Effective mass along ∇x from the ground state's density, in a rectangular lattice with plane group pm

In the infinite continuum, H = −∇² + (∇²√ρ)/√ρ has ground state √ρ, where

ρ = 1 − 0.4 C₁ + 0.4 C₂ − 0.25 C₃
C₁ = cos x
C₂ = sin y
C₃ = cos x cos y

The coordinates are the phases of the reciprocal basis vectors, in which ∇² = ∂x² + 1.5∂y². For small k along ∇x the lowest band is φ|k|². Bound φ = m/m*, which is also a mean-field condensate's superfluid fraction at this density.

Bounds are rounded outwards (lower ones down, upper ones up). Percentages come from the printed numbers.

For periodic u, the state √ρ exp(iκ(x + u)) has energy κ²J, where J = ⟨ρ|∇(x + u)|²⟩ is a mean over the cell. The best u is exact to order κ², so φ = min J. Subdividing the cell proves 0.12 ≤ ρ ≤ 1.88, so φ ≥ 0.12. By Cauchy–Schwarz, any conserved current also gives a lower bound. A uniform one gives φ ≥ 1/⟨1/ρ⟩ ≥ 0.74, and straight streamlines (Leggett) the mean of each line's harmonic mean, φ ≥ 0.88. At fixed x, ρ averages to 1 − 0.4 cos x, so the best u(x) gives the harmonic mean of that, φ ≤ 0.917.

Any u has a residual r = ∇·ρ∇(x + u), and correcting it would lower J by exactly ⟨r (−∇·ρ∇)⁻¹ r⟩. Replacing ρ there by its extremes puts the minimum between J − R/0.12 and J − R/1.88, where R = ⟨r (−∇²)⁻¹ r⟩. These seven waves are needed, with −∇²f = tf:

wave | t | mean square
f₁ = sin x | 1 | 1/2
f₂ = sin x cos y | 2.5 | 1/4
f₃ = sin x sin y | 2.5 | 1/4
f₄ = sin 2x | 4 | 1/2
f₅ = sin 2x cos y | 5.5 | 1/4
f₆ = sin x sin 2y | 7 | 1/4
f₇ = sin 2x cos 2y | 10 | 1/4

∇x·∇C₁ = −f₁, ∇x·∇C₂ = 0 and ∇x·∇C₃ = −f₂. So u = 0 has r = 0.4 f₁ + 0.25 f₂ and R = 0.4²×(1/2)/1 + 0.25²×(1/4)/2.5 ≈ 0.08625, giving 0.281 ≤ φ ≤ 0.955, which gains nothing from below. Next vary u in f₁ and f₂.

−∇·(C₁∇f₁) = f₄
−∇·(C₂∇f₁) = f₃
−∇·(C₃∇f₁) = f₅
−∇·(C₁∇f₂) = (7/4) f₅
−∇·(C₂∇f₂) = 2 f₆
−∇·(C₃∇f₂) = (1/2) f₄ + (5/4) f₇

With coefficients c₁ and c₂, J = 1 − 0.4 c₁ − 0.125 c₂ + 0.5 c₁² + 0.625 c₂². Near its minimum, u = 0.4 f₁ + 0.1 f₂ has J ≈ 0.9138 and
r = −0.16 f₃ + 0.1725 f₄ + 0.17 f₅ − 0.08 f₆ + 0.03125 f₇.
Then R ≈ 0.00785 (its largest parts being 47% from f₄, 33% from f₃ and 17% from f₅), so 0.848 ≤ φ ≤ 0.910. The best u has the symmetry of ∇x·∇ρ, and all such waves up to a cutoff give:

symmetrized waves in u | J ≤ | φ ≥ | φ ≤ | width/(1 − φ) | time
3 with t ≤ 2.5 | 0.912 | 0.862 | 0.909 | 48% | 0.7 ms
8 with t ≤ 7 | 0.9042 | 0.8971 | 0.9038 | 6.9% | 0.6 ms
18 with t ≤ 16 | 0.9030 | 0.9018 | 0.9029 | 1.1% | 0.7 ms
40 with t ≤ 36 | 0.902697 | 0.902634 | 0.902693 | 0.061% | 5 ms
88 with t ≤ 73.5 | 0.9026820 | 0.9026805 | 0.9026820 | 0.0015% | 1 ms

So 1.1078098 ≤ m*/m ≤ 1.1078117. Second order in ρ − 1 gives 1 − 0.08625, which is provably too high, by about 11% of 1 − φ. Along ∇y, φ lies in [0.8973, 0.8974], so that direction is heavier.

Changing the modulation gives:

ρ | second order | certified φ
1 − 0.2 C₁ + 0.2 C₂ − 0.125 C₃ | 0.9784 | [0.9779, 0.9780]
1 + 0.4 C₂ − 0.25 C₃ | 0.9938 | [0.9934, 0.9935]
1 − 0.4 C₁ − 0.25 C₃ | 0.9138 | [0.9077, 0.9078]
1 − 0.4 C₁ + 0.4 C₂ | 0.9200 | [0.9125, 0.9126]